Is there a gap in a qutrit chain with the move 02 ↔ 11?

Each site of an infinite chain has the states |0⟩, |1⟩, |2⟩, and H = Σhᵢ, where hᵢ acts on 2 consecutive sites as P₁ + P₂, with orthogonal projectors on
P₁: |02⟩ − 2|11⟩
P₂: the span of |12⟩, |22⟩
Bound Δ, the infimum of the positive spectrum over all finite defects and domain walls between zero-energy states.

All bounds are rounded outwards (lower ones down, upper ones up). The percentage width comes from the printed bounds, as does the percentage after “at least”, which is rounded down.

The moves conserve the count N(1) + 2N(2). Up to period 3, the repeating patterns on which no term acts are 0, 01 and 001.

Upper bounds. H maps a finite defect in such patterns only to other shapes and positions of it, and any positive level among these is at least Δ. A search of thousands of defects for low levels gave these examples:
- …000 21 000…, …000 111 000… and …000 102 000… form a closed class, which stays in place. On it 5H = [[1,−2,0], [−2,8,−2], [0,−2,1]]. Here there is 1 zero mode, and the next level is 1/5.
- …000 202 000…, …000 211 000…, …000 1102 000…, …000 1111 000… and …000 1021 000… form a closed class, which stays in place. On it 5H = [[2,−2,−2,0,0], [−2,5,0,−2,0], [−2,0,5,−2,0], [0,−2,−2,12,−2], [0,0,0,−2,1]]. Here there is 1 zero mode, and the next level is at most 0.1472, a root of 125x³ − 500x² + 465x − 58.
- …000 2020202 000… belongs to a closed class of 34 shapes, which stays in place. Here there is 1 zero mode, and the next level is at most 0.08779.
- …000 20202021 000… reaches 55 shapes. Keeping 3, 10, 40, 55 of them, always adding the narrowest neighbour (widths up to 8, 8, 9, 9), and minimizing ⟨H²⟩/⟨H⟩, which ignores zero modes, gives Δ ≤ 1.31, 0.856, 0.152, 0.0826.

On 3 sites, h₁+h₂ splits the strings on which it acts into connected classes:
002 011 (and 2 more with this spectrum): [[1,−2], [−2,4]]/5, eigenvalues 0, 1
012 (and 5 more with this spectrum): 1
021 102 111: [[1,0,−2], [0,1,−2], [−2,−2,8]]/5, eigenvalues 0, 1/5, 9/5
022 112: [[6,−2], [−2,9]]/5, eigenvalues 1, 2
122 (and 1 more with this spectrum): 2

Lower bounds. Let εₘ be the least nonzero level of m consecutive terms with open ends. Terms more than 1 apart commute, so their products are ≥ 0, and ‖h‖ ≤ 1. Squaring the block and adding its translates, as Knabe did, then gives Δ ≥ (mεₘ − 1)/(m − 1), which no length below makes positive. Gosset and Mozgunov's weights j(m + 1 − j) on the terms give (ε₇ − 1/12) at m = 7. More flexibly, a semidefinite program makes Σᵢⱼhᵢhⱼ/(m − |i − j|) − γΣhᵢ/m + Y⊗1 − 1⊗Y ≥ 0 on the block, where Y acts on the excited states of m − 1 terms, within each class of strings that they connect. Over all translates Y cancels and only distant products are missing, so H² ≥ γH and Δ ≥ γ.
m | largest matrix | εₘ ≥ | in the class of | Gosset–Mozgunov | unknowns in Y | γ | seconds
2 | 3 | 1/5 | 021 | none | 3 | fails (≈ −0.60) | 0.02
3 | 5 | 0.1471 | 0202 | none | 17 | fails (≈ −0.037) | 0.04
4 | 8 | 0.1223 | 02021 | none | 76 | 0.0596 | 0.6
5 | 13 | 0.1056 | 020202 | none | 308 | 0.0596 | 2
6 | 21 | 0.0952 | 0202021 | none | 1191 | 0.0596 | 6
7 | 34 | 0.0877 | 02020202 | 0.00436 | 4493 | 0.0596 | 35

What mattered at m = 6. Each version of that inequality is limited by a worst block state (uncertified), whose products at distance 0, 1, … add up to about the best γ, in units of its energy. With Y = 0 it has 9, 19, 22, 22, 19, 9% of its energy on successive terms, whereas Y forces equal shares.
version | % of its energy in the leading parts of h | products by distance | γ
Y = 0 | P₁: 100 | 1.000, −1.192, 0.136, 0.0002, ≈0, ≈0 | none
no products beyond distance 1 | P₁: 100 | 1.000, −1.190 | none
full | P₁: 100 | 1.0000, −1.0665, 0.1262, ≈0, ≈0, ≈0 | 0.0596

So 0.0596 ≤ Δ ≤ 0.0826, a width of 28% of the upper bound. The level ε₇ exceeds Δ by at least 6.1%.